Random springs in a harmonic ABB chain: the zero-point energy

Atoms of mass 1 (A) and 1/4 (B) on the infinite ABB chain (the pattern A, B, B repeats) have one displacement x each. An A site (1/3 of all) has 2 AB bonds, and a B site has 1 AB bond and 1 BB bond. A bond costs ½K(x_i − x_j)², with K = 4 (AB) and 1 (BB), and each site has a tether 8x². Independently, with probability 2/3, each bond has its stiffness multiplied by 4.
Bound the quantum ground-state energy per atom, e, with ħ = 1.

Bounds and ranges, including those in percent, are rounded outwards (lower ends down, upper ends up). Gaps and other percentages come from the printed bounds.

Let ξ = 1 or 4 be the factor on a bond's stiffness, so that ξ_k = ⟨ξᵏ⟩ = 3, 11, 43, 171. With D the force-constant matrix in mass-weighted coordinates, e = ½ tr √D per atom. This is 3.853418 to 3.853419 if every ξ = 1, and 5.026910 to 5.026911 if every ξ = 4. It is jointly concave in the ξ's and, as a trace norm, jointly convex in their square roots. By Jensen's inequality, the uniform crystal with ξ = 3 gives e ≤ 4.6765, and that with ξ = 25/9 = ⟨√ξ⟩² gives e ≥ 4.5941. Raising one ξ lowers D^(−1/2), and with it the slope of e in any other, so e is also concave in the probability. Two pure domains thus give e ≥ 1/3 × 3.853418 + 2/3 × 5.026910 ≥ 4.6357.

At most μ₀ = 1 mode per atom can have ω > 0. The moments μ_k = tr Dᵏ per atom are sums over closed walks on the springs. Staying on one has the weight K(1/m_i + 1/m_j), and stepping to another at the same atom ±K/m (a tether is a spring with one end fixed). Using one bond j times brings a factor ξ_j:
μ₁ = 48 + 16ξ₁ = 96
μ₂ = 2816 + 1792ξ₁ + 288ξ₂ + 96ξ₁² = 12224
μ₃ = 176128 + 165888ξ₁ + 47616ξ₂ + 16896ξ₁² + 5504ξ₃ + 4224ξ₁ξ₂ = 1725696
μ₄ = 11206656 + 14024704ξ₁ + 5652480ξ₂ + 2113536ξ₁² + 1204224ξ₃ + 958464ξ₁ξ₂ + 108032ξ₄ + 96256ξ₁ξ₃ + 41472ξ₂² + 8192ξ₁²ξ₂ = 254610432

Now 2e sums ω over the modes, and μ_k sums ω²ᵏ. By Hölder's inequality, e ≤ ½√(μ₀μ₁) ≤ 4.8990 and e ≥ ½√(μ₁³/μ₂) ≥ 4.2537. Polynomials that are nonnegative for ω ≥ 0 and have no odd power beyond ω, summed over the modes, do better:
(ω − 6)²(ω − 12)²(ω² + 36ω + 396) = ω⁶ − 432ω⁴ + 97200ω² − 839808ω + 2052864 ≥ 0, so 1679616e ≤ 2052864μ₀ + 97200μ₁ − 432μ₂ + μ₃, or e ≤ 4.6612.
ω(ω − 8)²(ω − 12)²(31ω³ + 1240ω² + 17776ω + 96000) = 31ω⁸ − 13472ω⁶ + 2207488ω⁴ − 204816384ω² + 884736000ω ≥ 0, so 1769472000e ≥ 204816384μ₁ − 2207488μ₂ + 13472μ₃ − 31μ₄, or e ≥ 4.5401.

Such polynomials with n double roots need the moments up to μ_2n, and the best roots are Gauss nodes. The moments are exact, from an expansion in the fluctuations of ξ with the listed number of terms.
n | μ_2n/μ_(2n−1) | terms | e ≥ | e ≤ | gap/upper bound | seconds from n − 1 to n
2 | 148 | 48 | 4.547 | 4.661 | 2.4% | 0.001
3 | 154 | 128 | 4.6309 | 4.6454 | 0.31% | 0.002
4 | 158 | 312 | 4.64351 | 4.64446 | 0.020% | 0.002
5 | 160 | 712 | 4.64405 | 4.64439 | 0.0073% | 0.004
6 | 162 | 1568 | 4.644286 | 4.644359 | 0.0016% | 0.005
7 | 164 | 3360 | 4.644348 | 4.644356 | 0.00017% | 0.01
In all, 4.644348 ≤ e ≤ 4.644356.

The random mixture lies 0.185% to 0.186% above two pure domains. At other probabilities, with n = 15:
probability | μ₁ | μ₂ | e ≥ | e ≤ | excess over domains
0.1 | 68.8 | 6027.84 | 3.974177 | 3.974178 | 0.085% to 0.086%
0.25 | 76 | 7614 | 4.153936 | 4.153937 | 0.172% to 0.173%
0.5 | 88 | 10344 | 4.449785 | 4.449786 | 0.216% to 0.217%
0.75 | 100 | 13182 | 4.740825 | 4.740826 | 0.153% to 0.154%
0.9 | 107.2 | 14936.64 | 4.913081 | 4.913082 | 0.071% to 0.072%